Low levels of a harmonic trap with a Gaussian dimple in six dimensions, bounded by tangent power laws

In the continuum in six dimensions, H = −½∇² + V(r) (ħ = 1, unit mass), with V(r) = r²/2 − e^(−0.5r²). A level (n,ℓ) has n radial nodes and angular momentum ℓ. Bound (0,0), (0,1), (1,0), (1,1), (0,3), (2,0), (0,4), (1,3) and (3,0), with errors relative to each level's kinetic energy.

Bounds are rounded outwards (lower ones down, upper ones up). Errors and gaps come from the printed numbers.

Here V′ = r + r e^(−0.5r²) is positive, and V″ = 1 + (1 − r²)e^(−0.5r²). If V is a convex function of h(r), each tangent c + a h lies below V and bounds every level from below, by min–max. Concavity gives upper bounds. Any contact radius t is valid. The tables round the best t, and give the tangent's a and c, the level in the potential a h, and the bound that results. Errors are measured from the middle of the node count's intervals, in the last table.

For h = −1/r, rV″ + 2V′ = 3r + (3r − r³)e^(−0.5r²) is positive, so V is convex in h. Then a = t³ + t³e^(−0.5t²) and c = 1.5t² + (t² − 1)e^(−0.5t²). The Coulomb levels give E ≥ c − 0.5a²/N², with N = n + ℓ + 2.5. This is best where t³V′ = t⁴ + t⁴e^(−0.5t²) equals N².
level | N | t | a | c | level of a h | lower | error
(0,0) | 2.5 | 1.47 | 4.255 | 3.635 | −1.448 | 2.18 | 31%
(0,1) | 3.5 | 1.79 | 6.891 | 5.250 | −1.938 | 3.31 | 23%
(1,0) | 3.5 | 1.79 | 6.891 | 5.250 | −1.938 | 3.31 | 56%
(1,1) | 4.5 | 2.1 | 10.282 | 6.991 | −2.610 | 4.38 | 47%
(0,3) | 5.5 | 2.3 | 13.031 | 8.240 | −2.807 | 5.43 | 15%
(2,0) | 4.5 | 2.1 | 10.282 | 6.991 | −2.610 | 4.38 | 68%
(0,4) | 6.5 | 2.5 | 16.312 | 9.606 | −3.149 | 6.45 | 14%
(1,3) | 6.5 | 2.5 | 16.312 | 9.606 | −3.149 | 6.45 | 36%
(3,0) | 5.5 | 2.3 | 13.031 | 8.240 | −2.807 | 5.43 | 74%

For h = r², rV″ − V′ = −r³e^(−0.5r²) is negative, so V is concave in h. Then a = 0.5 + 0.5e^(−0.5t²) and c = (−1 − 0.5t²)e^(−0.5t²). The oscillator gives E ≤ c + M√(0.5a), with M = 4n + 2ℓ + 6. This is best where t³V′ = t⁴ + t⁴e^(−0.5t²) equals 0.25M².
level | M | t | a | c | level of a h | upper | error
(0,0) | 6 | 1.63 | 0.63244 | −0.6168 | 3.3740 | 2.758 | 4.3%
(0,1) | 8 | 1.93 | 0.57765 | −0.4445 | 4.2994 | 3.855 | 2.9%
(1,0) | 10 | 2.2 | 0.5445 | −0.304 | 5.218 | 4.92 | 5.9%
(1,1) | 12 | 2.4 | 0.5281 | −0.218 | 6.166 | 5.95 | 4.2%
(0,3) | 12 | 2.4 | 0.52807 | −0.2178 | 6.1661 | 5.949 | 1.3%
(2,0) | 14 | 2.6 | 0.5170 | −0.149 | 7.118 | 6.97 | 4.7%
(0,4) | 14 | 2.6 | 0.517024 | −0.1491 | 7.1182 | 6.970 | 0.85%
(1,3) | 16 | 2.8 | 0.50992 | −0.0976 | 8.0790 | 7.982 | 2.0%
(3,0) | 18 | 3 | 0.5056 | −0.061 | 9.050 | 8.99 | 3.7%

For h = r, V″ = 1 + (1 − r²)e^(−0.5r²) is positive, so V is convex in h. Then a = t + t e^(−0.5t²) and c = (−1 − t²)e^(−0.5t²) − 0.5t². By scaling, E ≥ c + 0.5ε(2a)^(2/3), where ε is a node-count bound for −∇² + r.
level | ε | t | a | c | level of a h | lower | error
(0,0) | 3.8175 | 1.59 | 2.0392 | −2.2608 | 4.8724 | 2.611 | 4.6%
(0,1) | 4.6581 | 1.89 | 2.2068 | −2.5524 | 6.2667 | 3.714 | 3.6%
(1,0) | 5.2629 | 2.1 | 2.3315 | −2.801 | 7.345 | 4.54 | 8.7%
(1,1) | 5.9857 | 2.3 | 2.463 | −3.092 | 8.665 | 5.57 | 8.1%
(0,3) | 6.1486 | 2.4 | 2.534723 | −3.2595 | 9.0724 | 5.812 | 3.1%
(2,0) | 6.5415 | 2.5 | 2.610 | −3.444 | 9.842 | 6.39 | 12%
(0,4) | 6.8284 | 2.6 | 2.6885 | −3.644 | 10.479 | 6.83 | 3.1%
(1,3) | 7.3214 | 2.7 | 2.7705 | −3.862 | 11.463 | 7.60 | 7.4%
(3,0) | 7.7097 | 2.9 | 2.94327 | −4.345 | 12.567 | 8.22 | 13%

A validated node count gives the true levels. They are shown with the gap between the best bounds above, the uncertified kinetic energy and mean radius, and the local power 1 + rV″/V′ there:
level | E between | envelope gap | ⟨T⟩ | ⟨r⟩ | power
(0,0) | 2.6870 and 2.6871 | 8.9% | 1.66 | 1.58 | 1.44
(0,1) | 3.7920 and 3.7921 | 6.6% | 2.14 | 1.87 | 1.48
(1,0) | 4.766 and 4.767 | 15% | 2.60 | 2.04 | 1.54
(1,1) | 5.821 and 5.822 | 12% | 3.09 | 2.27 | 1.64
(0,3) | 5.9088 and 5.9089 | 4.4% | 3.09 | 2.36 | 1.68
(2,0) | 6.802 and 6.803 | 16% | 3.57 | 2.41 | 1.70
(0,4) | 6.9397 and 6.9398 | 3.9% | 3.57 | 2.57 | 1.77
(1,3) | 7.9002 and 7.9003 | 9.4% | 4.07 | 2.67 | 1.80
(3,0) | 8.823 and 8.824 | 17% | 4.56 | 2.72 | 1.82

Of the eight steps between these levels in order of energy, the envelopes prove (0,0) < (0,1), (0,1) < (1,0), (1,0) < (1,1), (0,3) < (2,0), (0,4) < (1,3) and (1,3) < (3,0).